The low levels of an electron and 5 charges in a centred flattened tetrahedron

Centre 1 (charge 10) is at (0,0,0); centres 2,3 (charge −1) are at height z = 0.56, 1.92 from the z axis, at azimuths 0° and 180°; centres 4,5 (charge −1) are at height z = −0.56, 1.92 from the z axis, at azimuths 90° and 270°. They are held fixed. An electron in ℝ³, at distances r₁, …, r₅ from them, has H = −½Δ − 10/r₁ + 1/r₂ + 1/r₃ + 1/r₄ + 1/r₅ in atomic units. Which levels lie below −2.42, and in what order?

Bounds are rounded outwards (lower ones down, upper ones up). Gaps come from the printed bounds.

The point group D₂d makes the sites within {2–5} equivalent. Its 5 symmetry sectors are named here by a function that belongs to each, about the centroid, (s) being the invariant one; (x,y) is 2-fold. The second level of (s) is called 2(s). One s orbital on each of the 5 sites spans 2×(s), (x,y) and (z), and the 15 p orbitals span 2×(s), 4×(x,y), 3×(z), (xy) and (xyz).

Charge 10 alone has shells at −50, −25/2 and −50/9, and the others add 2.00 at its site. First-order perturbation theory within each shell is uncertified, and its states, described in brackets, needn't resemble the true ones. Matched to each sector's levels by rank, it puts 1(s) (1s) near −48.00, 1(z) (2p) near −10.52, 2(s) (2s) near −10.50, 1(x,y) (2p) near −10.49, 3(s) (mostly 3d) near −3.712, 2(z) (mostly 3p) near −3.708, 2(x,y) (mostly 3d) near −3.626, 1(xy) (3d) near −3.540, 4(s) (mostly 3s) near −3.479, 3(x,y) (mostly 3p) near −3.475 and 3(z) (mostly 3d) near −3.430.

By Birman–Schwinger, the levels below −(2.2)²/2 are as many as the eigenvalues above 2.2 of Σ ZᵢPᵢₙ/n, where Zᵢ is site i's charge and Pᵢₙ projects on its shell n of Sturmians (hydrogen orbitals with exponent 2.2) in the inner product of −½Δ + 2.42. Past shell N, 0 ≤ 1/n ≤ 1/(N+1). The count is largest with 1/(N+1) for the charge 10 and 0 for the negative ones, and smallest the other way round. The larger count is finite once 10/(N+1) < 2.2, from N = 4 on. Interval arithmetic gives these numbers of levels in each sector, and of states in all:
N | (s) | (x,y) | (z) | (xy) | others | states | time
2 | ≥2 | ≥1 | ≥1 | ≥0 | ≥0 | ≥5 | 20 ms
3 | ≥3 | ≥2 | ≥2 | ≥0 | ≥0 | ≥9 | 20 ms
4 | 4–6 | 3–5 | 3–5 | 1 | 0–1 | 14–23 | 60 ms
6 | 4 | 3 | 3 | 1 | 0 | 14 | 0.1 s
So exactly 14 states, not counting spin, lie below −2.42.

Moving the exponent from 2.2 until a count changes encloses each level E.
level | N=4 (0.4 s) | N=8 (1.3 s) | N=11 (8.8 s) | functions | last gap/(−E)
1(s) | [−50.1, −42.3] | [−50.0, −45.6] | [−49.8, −46.6] | 368 | 7%
2(s) | [−12.4, −8.6] | [−10.9, −9.6] | [−10.83, −9.96] | 368 | 9%
3(s) | [−5.30, −3.01] | [−4.19, −3.53] | [−3.89, −3.61] | 368 | 8%
4(s) | [−4.55, −2.56] | [−3.83, −3.11] | [−3.67, −3.24] | 368 | 13%
1(x,y) | [−12.5, −8.7] | [−11.6, −10.0] | [−11.03, −10.28] | 631 | 7%
2(x,y) | [−5.18, −2.94] | [−4.16, −3.48] | [−3.89, −3.56] | 631 | 9%
3(x,y) | [−4.63, −2.53] | [−3.92, −3.13] | [−3.79, −3.29] | 631 | 15%
1(z) | [−12.5, −8.7] | [−11.7, −10.0] | [−11.06, −10.31] | 365 | 7%
2(z) | [−5.04, −2.85] | [−4.12, −3.40] | [−4.03, −3.54] | 365 | 14%
3(z) | [−4.84, −2.63] | [−4.03, −3.26] | [−3.70, −3.37] | 365 | 10%
1(xy) | [−4.99, −2.83] | [−4.1, −3.4] | [−3.77, −3.48] | 269 | 8%
Of 43 pairs of levels in different sectors, these columns order 22, 22 and 22. N = 11 proves 1(s) < (1(z), 1(x,y), 2(s), not fully ordered) < (2(z), 3(s), 2(x,y), 3(x,y), 1(xy), 3(z), 4(s), not fully ordered).

The counts are also what Lehmann's method needs. If (H−λ)(H+2.42) is negative on the span of m independent trial functions of a sector, the top m of its counted levels lie above λ. With Ritz's upper bounds, even-tempered s, p, d and f Gaussians of that symmetry give
1(s) in [−48.0022, −47.9999], 2(s) in [−10.5026, −10.5001], 3(s) in [−3.7300, −3.7219] and 4(s) in [−3.511, −3.500] (154 functions, 14 s);
1(x,y) in [−10.4897, −10.4885], 2(x,y) in [−3.6406, −3.6324] and 3(x,y) in [−3.5043, −3.4973] (184 functions, 36 s);
1(z) in [−10.5242, −10.5229], 2(z) in [−3.7253, −3.7194] and 3(z) in [−3.457, −3.446] (135 functions, 14 s);
1(xy) in [−3.554, −3.542] (54 functions, 6.8 s).
Taking the better of each pair of bounds, 1(s) < 1(z) < 2(s) < 1(x,y) < (3(s), 2(z), overlapping) < 2(x,y) < 1(xy) < (4(s), 3(x,y), overlapping) < 3(z).

The first excitation, to 1(z), costs between 37.4 and 37.5. Among the pairs of levels in different sectors that the first-order estimate orders, these bounds confirm 41 and reverse none.

With all lengths times 1.5, N = 11 gives 1(s) in [−50.0, −46.7], 1(z) in [−12.1, −10.7], 2(s) in [−11.44, −10.53], 1(x,y) in [−12.1, −10.7], 3(s) in [−4.67, −4.13], 2(z) in [−4.62, −4.07], 2(x,y) in [−4.66, −4.11], 1(xy) in [−4.64, −4.09], 4(s) in [−4.43, −3.87], 3(x,y) in [−4.48, −3.90] and 3(z) in [−4.54, −3.97]. These enclosures don't show that any pair changes order.